Proving the ground-state spin of a 2×3 ladder as a site energy varies

The six sites have one orbital each, and the seven bonds are 1–2–3, 4–5–6, 1–4, 2–5 and 3–6. The Hamiltonian is H = −t Σ hᵢⱼ + U Σ nᵢ↑nᵢ↓ + V Σ (nᵢ − 1)(nⱼ − 1), where hᵢⱼ = Σσ (c†ᵢσ cⱼσ + h.c.) hops along a bond. Here t = 1, U = 6 and V = 2 on the bonds, so energies are in units of t.

Let H(λ) be this Hamiltonian with the energy of sites 1, 3 and 4 raised by λ. E(S) is the finite model's lowest energy with four electrons and total spin S. Which spin is lowest at each point of 2 ≤ λ ≤ 5?

Lower bounds are rounded down, intervals where the spin is proved are rounded inwards, and those that contain a crossing outwards. Percentages come from the printed intervals.

Values on a grid prove nothing in between, but each E is a minimum of functions linear in λ, and so is concave. It therefore lies above the chord through any two lower bounds, between their points, and below the straight line ⟨H(λ)⟩ of any one trial state, whose slope is that state's occupation of the shifted sites. The lower bounds below come from verified Cholesky factorizations (the numbers of multiplets are 105 for S = 0 and 105 for S = 1; 0.1 s in all), and the lines from the lowest state at each point, rounded upwards.

λ | E(0) ≥ | line above E(0) | E(1) ≥ | line above E(1) | other spins ≥
2 | −1.4859 | −4.0658 + 1.29λ | −1.6992 | −4.1798 + 1.2404λ | −0.0452
3 | −0.4887 | −3.1627 + 0.8914λ | −0.5340 | −3.8131 + 1.0931λ | 1.2013
3.22 | −0.2976 | −3.0201 + 0.8456λ | −0.2972 | −3.7104 + 1.0601λ | 1.4623
3.5 | −0.0692 | −2.8191 + 0.7858λ | −0.0066 | −3.5562 + 1.0142λ | 1.7893
5 | 0.8668 | −1.4814 + 0.4697λ | 1.2679 | −2.0282 + 0.6593λ | 3.4702

The lines above E(0) from λ = 3.5 and 5 meet at λ ≈ 4.2319, at a height of 0.5063. The nearest rival chord, under E(1), is at 0.6153 there and clears both ends too, so S = 0 on that whole interval. Between λ = 3 and 3.22, the chord under E(0) minus the line −3.8131 + 1.0931λ above E(1) goes from 0.0451 to −0.004282, which gives S = 1 from 3 up to 3.200. Between λ = 3.5 and 3.22, the chord under E(1) minus the line −2.8191 + 0.7858λ above E(0) goes from 0.0622 to −0.008376, which gives S = 0 from 3.5 down to 3.254. The points were chosen one at a time, each near the middle of a long stretch that was still open. Using every interval's chords and the lines from its two ends, they decide this much:

point added | proved | share of the range left open
2 and 5 | S = 1 on (2, 2.46); S = 0 on (4.23, 5) | 59%
3 | S = 1 on (2, 3.1); S = 0 on (4.08, 5) | 33%
3.5 | S = 1 on (2, 3.17); S = 0 on (3.27, 5) | 3.3%
3.22 | S = 1 on (2, 3.216); S = 0 on (3.22, 5) | 0.13%

The triplet and the singlet cross somewhere in 3.216 ≤ λ ≤ 3.220. At λ = 3.22 their lines' slopes are 1.0601 and 0.8456, so raising λ favours the singlet.